H₅⁴⁺ as a square pyramid: a lower bound from the local energy, built term by term

An electron moves around these fixed nuclei, with positions (x, y, z) in bohr:
  1: charge 1 at (0, 0, 2.24)
  2: charge 1 at (2.83, 0, −0.56)
  3: charge 1 at (0, 2.83, −0.56)
  4: charge 1 at (−2.83, 0, −0.56)
  5: charge 1 at (0, −2.83, −0.56)
E is the ground-state energy. In atomic units, without the constant repulsion between the nuclei, H = −∇²/2 + V, where V is the sum over the nuclei of −(charge)/(distance from the nucleus). Write Δ for ∇².
A variational calculation with many Gaussians gives E ≈ −1.6311 (computed). The task is to prove a lower bound without a basis set.

Terms that are alike share a coefficient, and are written as sums:
  Σ is over all the nuclei
  Σ_A is over nucleus 1
  Σ_B is over nuclei 2, 3, 4 and 5
  Σ_K is over the pairs (1, 2), (1, 3), (1, 4) and (1, 5), 4.0 apart
  Σ_L is over the pairs (2, 3), (2, 5), (3, 4) and (4, 5), 4.0 apart
  Σ_M is over the pairs (2, 4) and (3, 5), 5.7 apart
  Σ_T is over the triples (1, 2, 3), (1, 2, 5), (1, 3, 4) and (1, 4, 5)
  Σ_U is over the triples (1, 2, 4) and (1, 3, 5)
Inside a sum, a, b and d are the electron's distances from the first, second and third nucleus. So |∇a| = 1 and Δa = 2/a, and c = ∇a·∇b is the cosine of the angle between the directions to the two nuclei. Also r² = x² + y² + z².

The local energy of φ = exp(−S) is
  W = Hφ/φ = V + ΔS/2 − |∇S|²/2.
For any state ψ, integration by parts gives ⟨ψ|H − W|ψ⟩ = ∫|∇ψ − ψ∇φ/φ|²/2 ≥ 0, so E ≥ inf W (Barta's inequality). Here S must be finite inside the region. It may have cusps, but no kink across a surface, which would add a delta function to W. W is concave in the coefficients of S, so optimizing them is a convex problem with one constraint for each configuration, and only a few constraints are active. Adding a multiple of f to S changes W at the rate Δf/2 − ∇S·∇f. It can raise the best bound by at most its coefficient times the sum of these rates, weighted by the active constraints' Lagrange multipliers. Limits are for ε → 0⁺. Where W diverges, the constraint is that its leading coefficient is not negative, and the rates are those of that coefficient. The rates use the printed coefficients. Multipliers and optimized values are only computed. The multipliers add up to 1, apart from those where W diverges, and negligible ones are left out. “Proved” means that W ≥ the bound was verified for all configurations by interval arithmetic on boxes, with 1/r as a coordinate far away, and with each pole bounded through its coefficient. Proved bounds are rounded down, and the gaps and their percentages come from the bounds and E as printed.

Start with S = α Σ_A(a) + β Σ_B(a), a product of orbitals on all the nuclei. W's poles at the nuclei must not be negative, so α ≥ 1 and β ≥ 1. But far away all the ∇a are parallel, so |∇S|² tends to at least 25, and the best bound is only −25/2. S needs each cusp only near its own nucleus.

Each new term comes from a scan of simple ones, with additive constants sized from the variational calculation. Every candidate in turn is added, with all the coefficients roughly optimized, and one is picked by how close its bound comes to the computed E, with a penalty for a long formula. The other candidates shown are sampled afterwards, favouring those that gain, but leaving out any that beat it or nearly tie. Pairs of the candidates shown are tried too, though some may be skipped. A pair is kept only if it looks clearly better than those tried that include the term picked and have no tiny coefficient. The search also tries dropping a term that it added earlier, or changing any additive constant in it. These tries are reported only when they are adopted.

Round 1. About 160 candidates are tried for a term γf, including these:
  f = ln(10 + r²), Δf = 6/(10 + r²) − 4r²/(10 + r²)².
  f = Σ_K(ab/(a + b)), Δf = Σ_K(2a/(b(a + b)) + 2b/(a(a + b)) + 2c/(a + b) − 2a(2 + c)/(a + b)² − 2b(2 + c)/(a + b)² + 4ab(1 + c)/(a + b)³).
  f = Σ_L(1/(a² + b²)), Δf = Σ_L(−12/(a² + b²)² + 8a²/(a² + b²)³ + 8b²/(a² + b²)³ + 16abc/(a² + b²)³).
  f = Σ_L(ab/(a + b)), Δf = Σ_L(2a/(b(a + b)) + 2b/(a(a + b)) + 2c/(a + b) − 2a(2 + c)/(a + b)² − 2b(2 + c)/(a + b)² + 4ab(1 + c)/(a + b)³).
  f = ln(1.5 Σ_A(exp(−0.5a)) + Σ_B(exp(−0.5a))).
  f = z²/(10 + r²), Δf = 2/(10 + r²) − 14z²/(10 + r²)² + 8r²z²/(10 + r²)³.
  f = Σ_K(ln(10 + (a − b)²)), Δf = Σ_K(4(a − b)/(a(10 + (a − b)²)) − 4(a − b)/(b(10 + (a − b)²)) + 4(1 − c)/(10 + (a − b)²) + 8(a − b)²(c − 1)/(10 + (a − b)²)²).
With all the coefficients optimized again:
  f | best γ | bound
  ln(10 + r²) | no gain (meaning under about 1% of what is left to gain)
  Σ_K(ab/(a + b)) | 1.1 | −2.23
  Σ_L(1/(a² + b²)) | no gain
  Σ_L(ab/(a + b)) | 0.94 | −2.61
  ln(1.5 Σ_A(exp(−0.5a)) + Σ_B(exp(−0.5a))) | −3.2 | −1.70
  z²/(10 + r²) | no gain
  Σ_K(ln(10 + (a − b)²)) | −1.5 | −2.42
Keep ln(1.5 Σ_A(exp(−0.5a)) + Σ_B(exp(−0.5a))), so that S = α Σ_A(a) + β Σ_B(a) + γ ln(1.5 Σ_A(exp(−0.5a)) + Σ_B(exp(−0.5a))).
With γ = −3.3, β = −0.02 and α = −0.1, E ≥ −1.708 is proved, which leaves a gap of 0.077 to the computed E.
At the optimum, the active constraints are:
  (1) (0, 0, 0.1), 2.1 from nucleus 1: multiplier 0.61
  (2) (3.34, 0, −0.21), 0.62 from nucleus 2: multiplier 0.3
  (3) (0, 0, 3.05), 0.81 from nucleus 1: multiplier 0.09

Round 2. About 160 candidates are tried for a term δf, including these:
  f = Σ_K(ab/(0.5 + a + b)), Δf = Σ_K(2a/(b(0.5 + a + b)) + 2b/(a(0.5 + a + b)) + 2c/(0.5 + a + b) − 2a(2 + c)/(0.5 + a + b)² − 2b(2 + c)/(0.5 + a + b)² + 4ab(1 + c)/(0.5 + a + b)³).
  f = Σ_B(ln(1 + a²)), Δf = Σ_B(6/(1 + a²) − 4a²/(1 + a²)²).
  f = ln(Σ(exp(−2a))), for which, with m for the sum, ∇m = Σ((−2 exp(−2a))∇a), Δm = Σ((4 − 4/a) exp(−2a)) and Δf = Δm/m − |∇m|²/m².
  f = ln(Σ(exp(−1.2a))), for which, with m for the sum, ∇m = Σ((−1.2 exp(−1.2a))∇a), Δm = Σ((1.44 − 2.4/a) exp(−1.2a)) and Δf = Δm/m − |∇m|²/m².
  f = √(10 + r²), Δf = 3/√(10 + r²) − r²/((10 + r²)√(10 + r²)).
  f = ln(3 + r²), Δf = 6/(3 + r²) − 4r²/(3 + r²)².
  f = Σ_B(√(1 + a²)), Δf = Σ_B(3/√(1 + a²) − a²/((1 + a²)√(1 + a²))).
With all the coefficients optimized again:
  f | rates at (1), (2), (3) | weighted sum | best δ | bound
  Σ_K(ab/(0.5 + a + b)) | 0.12, −0.85, −0.83 | −0.26 | −0.071 | −1.695
  Σ_B(ln(1 + a²)) | 0.66, −0.44, −1.6 | 0.13 | 0.039 | −1.702
  ln(Σ(exp(−2a))) | 1.0, −0.69, 0.31 | 0.43 | 0.020 | −1.702
  ln(Σ(exp(−1.2a))) | 0.28, −0.35, 0.23 | 0.087 | 0.15 | −1.700
  √(10 + r²) | 0.48, −0.58, −0.68 | 0.058 | 1.0 | −1.664
  ln(3 + r²) | 1.0, −0.45, −0.57 | 0.42 | 0.11 | −1.674
  Σ_B(√(1 + a²)) | 1.60, −1.96, −3.39 | 0.083 | 0.037 | −1.704
Keep √(10 + r²), so that S = α Σ_A(a) + β Σ_B(a) + γ ln(1.5 Σ_A(exp(−0.5a)) + Σ_B(exp(−0.5a))) + δ√(10 + r²).
With δ = 1, γ = −4.1, β = −0.284 and α = −0.34, E ≥ −1.665 is proved, which leaves a gap of 0.034.
At the optimum, the active constraints are:
  (1) (0.47, 2.87, −0.1), 0.66 from nucleus 3: multiplier 0.4
  (2) (0.95, 0.95, 2.16), 1.3 from nucleus 1: multiplier 0.36
  (3) (0.4, 0.4, 0.3), 2.0 from nucleus 1: multiplier 0.2
  (4) (0, 2.4, −1.1), 0.69 from nucleus 3: multiplier 0.04

Round 3. About 150 candidates are tried for a term ηf, including these:
  f = Σ_K(ab/(a + b)).
  f = Σ_K(ln(10 + ab)), Δf = Σ_K(2a/(b(10 + ab)) + 2b/(a(10 + ab)) + 2c/(10 + ab) − a²/(10 + ab)² − b²/(10 + ab)² − 2abc/(10 + ab)²).
  f = √(1 + r²), Δf = 3/√(1 + r²) − r²/((1 + r²)√(1 + r²)).
  f = z²/(3 + r²), Δf = 2/(3 + r²) − 14z²/(3 + r²)² + 8r²z²/(3 + r²)³.
  f = Σ_T(abd/(a + b + d)²).
  f = Σ_U(ln(a + b + d)).
  f = Σ_M(1/(3 + ab)), Δf = Σ_M(−2a/(b(3 + ab)²) − 2b/(a(3 + ab)²) − 2c/(3 + ab)² + 2a²/(3 + ab)³ + 2b²/(3 + ab)³ + 4abc/(3 + ab)³).
With all the coefficients optimized again:
  f | rates at (1), (2), (3), (4) | weighted sum | best η | bound
  Σ_K(ab/(a + b)) | 0.22, −0.98, 0.040, 0.16 | −0.25 | −0.071 | −1.654
  Σ_K(ln(10 + ab)) | 0.078, −0.44, 0.21, 0.056 | −0.083 | −0.19 | −1.653
  √(1 + r²) | −0.170, −0.349, 1.13, 0.190 | 0.040 | no gain
  z²/(3 + r²) | 0.096, −0.051, 0.29, −0.13 | 0.073 | 0.022 | −1.663
  Σ_T(abd/(a + b + d)²) | 0.11, −0.26, −0.058, 0.12 | −0.056 | −0.23 | −1.656
  Σ_U(ln(a + b + d)) | −0.012, −0.18, 0.24, 0.033 | −0.020 | −0.090 | −1.662
  Σ_M(1/(3 + ab)) | 0.040, 0.016, −0.020, 0.012 | 0.018 | 0.057 | −1.663
Keep Σ_K(ln(10 + ab)), so that S = α Σ_A(a) + β Σ_B(a) + γ ln(1.5 Σ_A(exp(−0.5a)) + Σ_B(exp(−0.5a))) + δ√(10 + r²) + η Σ_K(ln(10 + ab)).
With η = −0.189, δ = 1, γ = −4.27, β = −0.2644 and α = −0.2636, E ≥ −1.654 is proved, which leaves a gap of 0.023.
At the optimum, the active constraints are:
  (1) (0.48, 3.01, 0.08), 0.82 from nucleus 3: multiplier 0.52
  (2) (0.6, 0.6, 0), 2.4 from nuclei 1, 2 and 3: multiplier 0.27
  (3) (2.27, 0, −1.05), 0.74 from nucleus 2: multiplier 0.18
  (4) (17, 0, −17), 22 from nucleus 2: multiplier 0.03
  (5) (ε, 0, 2.24), on nucleus 1: εW → α − 0.366γ + 1.59η − 1 (to three digits), multiplier 0.0066

Round 4. About 150 candidates are tried for a term ζf, including these:
  f = Σ_K(ab/(a + b)).
  f = Σ_L(ln(a + b)), Δf = Σ_L(2/(a(a + b)) + 2/(b(a + b)) − 2(1 + c)/(a + b)²).
  f = Σ_T(ln(a² + b² + d²)).
  f = Σ_T(ln(a + b + d)).
  f = Σ_M(1/(3 + ab)).
  f = √(3 + r²), Δf = 3/√(3 + r²) − r²/((3 + r²)√(3 + r²)).
  f = ln(Σ(1/(5 + a²))), for which, with m for the sum, ∇m = Σ((−2a/(5 + a²)²)∇a), Δm = Σ(8a²/(5 + a²)³ − 6/(5 + a²)²) and Δf = Δm/m − |∇m|²/m².
With all the coefficients optimized again:
  f | rates at (1), (2), (3), (4), (5) | weighted sum | best ζ | bound
  Σ_K(ab/(a + b)) | −0.23, 0.10, 0.30, −3.4, 4.0 | −0.11 | −0.012 | −1.6519
  Σ_L(ln(a + b)) | −0.33, 0.41, 0.51, −0.29, 0 | 0.022 | no gain
  Σ_T(ln(a² + b² + d²)) | −0.44, 1.1, 0.25, −0.56, 0 | 0.096 | 0.0072 | −1.6523
  Σ_T(ln(a + b + d)) | −0.21, 0.38, 0.17, −0.28, 0.50 | 0.019 | no gain
  Σ_M(1/(3 + ab)) | 0.067, −0.018, 0.0017, 0.00052, 0 | 0.030 | 0.082 | −1.6503
  √(3 + r²) | −0.30, 0.66, 0.32, −1.7, 0 | 0.029 | 0.026 | −1.6523
  ln(Σ(1/(5 + a²))) | −0.031, −0.051, −0.14, 0.14, 0 | −0.051 | −0.14 | −1.6486
Keep ln(Σ(1/(5 + a²))), so that S = α Σ_A(a) + β Σ_B(a) + γ ln(1.5 Σ_A(exp(−0.5a)) + Σ_B(exp(−0.5a))) + δ√(10 + r²) + η Σ_K(ln(10 + ab)) + ζ ln(Σ(1/(5 + a²))).
With ζ = −0.14, η = −0.15, δ = 1.03, γ = −4.16, β = −0.275 and α = −0.282, E ≥ −1.6492 is proved, which leaves a gap of 0.018.

So far, S = −0.282 Σ_A(a) − 0.275 Σ_B(a) − 4.16 ln(1.5 Σ_A(exp(−0.5a)) + Σ_B(exp(−0.5a))) + 1.03√(10 + r²) − 0.15 Σ_K(ln(10 + ab)) − 0.14 ln(Σ(1/(5 + a²)))
gives E ≥ −1.6492. The gap is 1.1% of the binding energy, −E.

The search went further. Those steps are left out, as each gained little or was not proved, but they did lead to a better bound. The best one proved is E ≥ −1.6474, which leaves a gap of 0.016, and comes from
  S = −0.257 Σ_A(a) − 0.263 Σ_B(a) − 4.17 ln(1.5 Σ_A(exp(−0.5a)) + Σ_B(exp(−0.5a))) + 1.01√(10 + r²) − 0.2 Σ_K(ln(10 + ab)) − 0.14 ln(Σ(1/(5 + a²))) − 0.0017 Σ_K(b/(0.5 + a)).